Weighted Anderson clusters for the spin-1 Heisenberg bond-alternating chain with three-site exchange

Each cell n ∈ ℤ has spins aₙ and bₙ of length 1 (ħ = 1), and

H = Σₙ [aₙ·bₙ + 0.5 bₙ·aₙ₊₁ + 0.1 ({aₙ·bₙ, bₙ·aₙ₊₁} + {bₙ·aₙ₊₁, aₙ₊₁·bₙ₊₁})],

where braces are an anticommutator. Bound the ground-state energy per cell, e, by sharing each coupling among its copies in a finite cluster, equally and then optimally.

Gaps come from the printed, rounded bounds.

If the translates of K add up to H, then e is at least K's lowest level. All bounds are verified and rounded outwards. On the consecutive sites a₁, b₁, a₂, b₂ (written a₁…b₂), equal shares give

K = (1/2) (a₁·b₁ + a₂·b₂ + b₁·a₂) + (1/10) ({a₁·b₁, b₁·a₂} + {b₁·a₂, a₂·b₂}).

For total spin 0, with a₁ + b₁ of length 0, 1 or 2, the matrix is [[−2, −√3/15, 0], [−√3/15, −21/20, √15/12], [0, √15/12, −7/20]]. The sectors of K begin at −2.0148 for total spin 0 (3 multiplets), −1.584 for 1 (6), −1.150 for 2 (6), −0.360 for 3 (3) and 1.9 for 4 (1). The lowest is a root of 500λ³ + 1700λ² + 1525λ + 261. So e ≥ −2.0148.

On a₁…a₃, equal shares give

K = (1/2) (a₁·b₁ + a₂·b₂) + (1/4) (b₁·a₂ + b₂·a₃) + (1/20) ({a₁·b₁, b₁·a₂} + {a₂·b₂, b₂·a₃}) + (1/10) {b₁·a₂, a₂·b₂}.

The lowest sectors of K begin at −1.742 for total spin 0 (6 multiplets), −2.082 for 1 (15), −1.644 for 2 (15) and −0.994 for 3 (10). So e ≥ −2.082.

The lowest multiplet has ⟨a₁·b₁⟩ = −1.95 and ⟨a₂·b₂⟩ = −1.89; ⟨b₁·a₂⟩ = 0.46 and ⟨b₂·a₃⟩ = −0.62; ⟨{a₁·b₁, b₁·a₂}⟩ = −1.42 and ⟨{a₂·b₂, b₂·a₃}⟩ = 1.77. To first order, moving part of a positive coupling to a copy with a higher mean raises the level. Optimizing and rounding gives

K = 0.05 a₁·b₁ + 0.95 a₂·b₂ + 0.4 b₁·a₂ + 0.1 b₂·a₃ + 0.05 {a₁·b₁, b₁·a₂} + 0.05 {a₂·b₂, b₂·a₃} + 0.1 {b₁·a₂, a₂·b₂}.

The lowest sectors of K begin at −1.962 for total spin 0, −2.007584 for 1, −1.962 for 2 and −1.919 for 3. So e ≥ −2.00759. This cluster's −2.00756 in the table below uses the shares before rounding.

Matrix-product states of bond dimension χ give e ≤ −1.697 (χ = 2), −2.00678 (χ = 4), −2.006909 (χ = 8) and −2.006951 (χ = 16 to 48). For 8 of the 12 clusters tried, picked by their results, the table has the lower bound with equal shares, that level's total spin, and the bound with optimized shares. A gap is the distance to −2.006951 as a fraction of |e| ≈ 2.006951.

cluster | spins | states | equal shares | total spin | gap | optimized | gap | time
a₁…b₂ | 4 | 81 | −2.0148 | 0 | 0.39% | −2.0148 | 0.39% | 0.01 s
a₁…a₃ | 5 | 243 | −2.082 | 1 | 3.7% | −2.00756 | 0.030% | 0.07 s
b₁…a₄ | 6 | 729 | −2.026 | 2 | 0.95% | −2.00726 | 0.015% | 0.1 s
a₁…a₄ | 7 | 2187 | −2.049 | 1 | 2.1% | −2.007021 | 0.0035% | 0.4 s
b₁…b₄ | 7 | 2187 | −2.049 | 1 | 2.1% | −2.007021 | 0.0035% | 0.4 s
a₁…b₄ | 8 | 6561 | −2.0095 | 0 | 0.13% | −2.006996 | 0.0022% | 2 s
b₁…a₅ | 8 | 6561 | −2.029 | 0 | 1.1% | −2.007016 | 0.0032% | 1 s
a₁…a₅ | 9 | 19683 | −2.036 | 1 | 1.4% | −2.006971 | < 0.001% | 10 s

So −2.006971 ≤ e ≤ −2.006951. The lower bound comes from the row a₁…a₅, by a separate certificate that is not printed. Optimized, a₁…a₃ already beats the −2.0095 of eight spins with equal shares. On b₁…b₄ optimizing gains 0.041979. With the rest kept equal, reweighting aₙ·bₙ alone recovers 17% of the unrounded gain; bₙ·aₙ₊₁ alone, 96%; {aₙ·bₙ, bₙ·aₙ₊₁} and {bₙ·aₙ₊₁, aₙ₊₁·bₙ₊₁} alone, 96% (separate gains need not add up).

On a₁…a₅, the rounded shares below, listed from left to right, prove e ≥ −2.0115. This cluster's −2.006971 in the table above uses the shares before rounding. At the optimum, some state of the lowest level gives all copies of a term one mean. The means are uncertified.

term | copies' means at equal shares | new shares | common mean at the optimum | trial state
aₙ·bₙ | −1.99, −1.97, −1.97, −1.92 | 0, 0.4, 0.52, 0.08 | −1.993 | −1.993
bₙ·aₙ₊₁ | 0.25, 0.25, 0.26, −0.63 | 0.1, 0.23, 0.15, 0.02 | 0.136 | 0.135
{aₙ·bₙ, bₙ·aₙ₊₁} | −0.77, −0.77, −0.79, 1.80 | 0.01, 0.05, 0.03, 0.01 | −0.412 | −0.410
{bₙ·aₙ₊₁, aₙ₊₁·bₙ₊₁} | −0.78, −0.77, −0.78 | 0.03, 0.05, 0.02 | −0.412 | −0.410

Periodic rings have the uncertified energies per cell −2.0065 for 3 cells (above [−2.006971, −2.006951]), −2.006991 for 4 (below) and −2.006948 for 5 (above).

With coupling J on {aₙ·bₙ, bₙ·aₙ₊₁} and {bₙ·aₙ₊₁, aₙ₊₁·bₙ₊₁}, the cluster a₁…a₃ has these rounded best shares. The upper bounds use χ ≤ 16.

J | equal-share bound | shares of aₙ·bₙ | bₙ·aₙ₊₁ | {aₙ·bₙ, bₙ·aₙ₊₁} | e ≥ | e ≤
0.05 | −2.092 | 0.25, 0.75 | 0.25, 0.25 | 0, 0.05 | −2.0375 | −2.0299
0.15 | −2.194 | 0.18, 0.82 | 0.44, 0.06 | 0.08, 0.07 | −2.122 | −2.098
0.2 | −2.379 | 0.2, 0.8 | 0.5, 0 | 0.1, 0.1 | −2.321 | −2.258
0.3 | −2.843 | 0.3, 0.7 | 0.5, 0 | 0.15, 0.15 | −2.806 | −2.671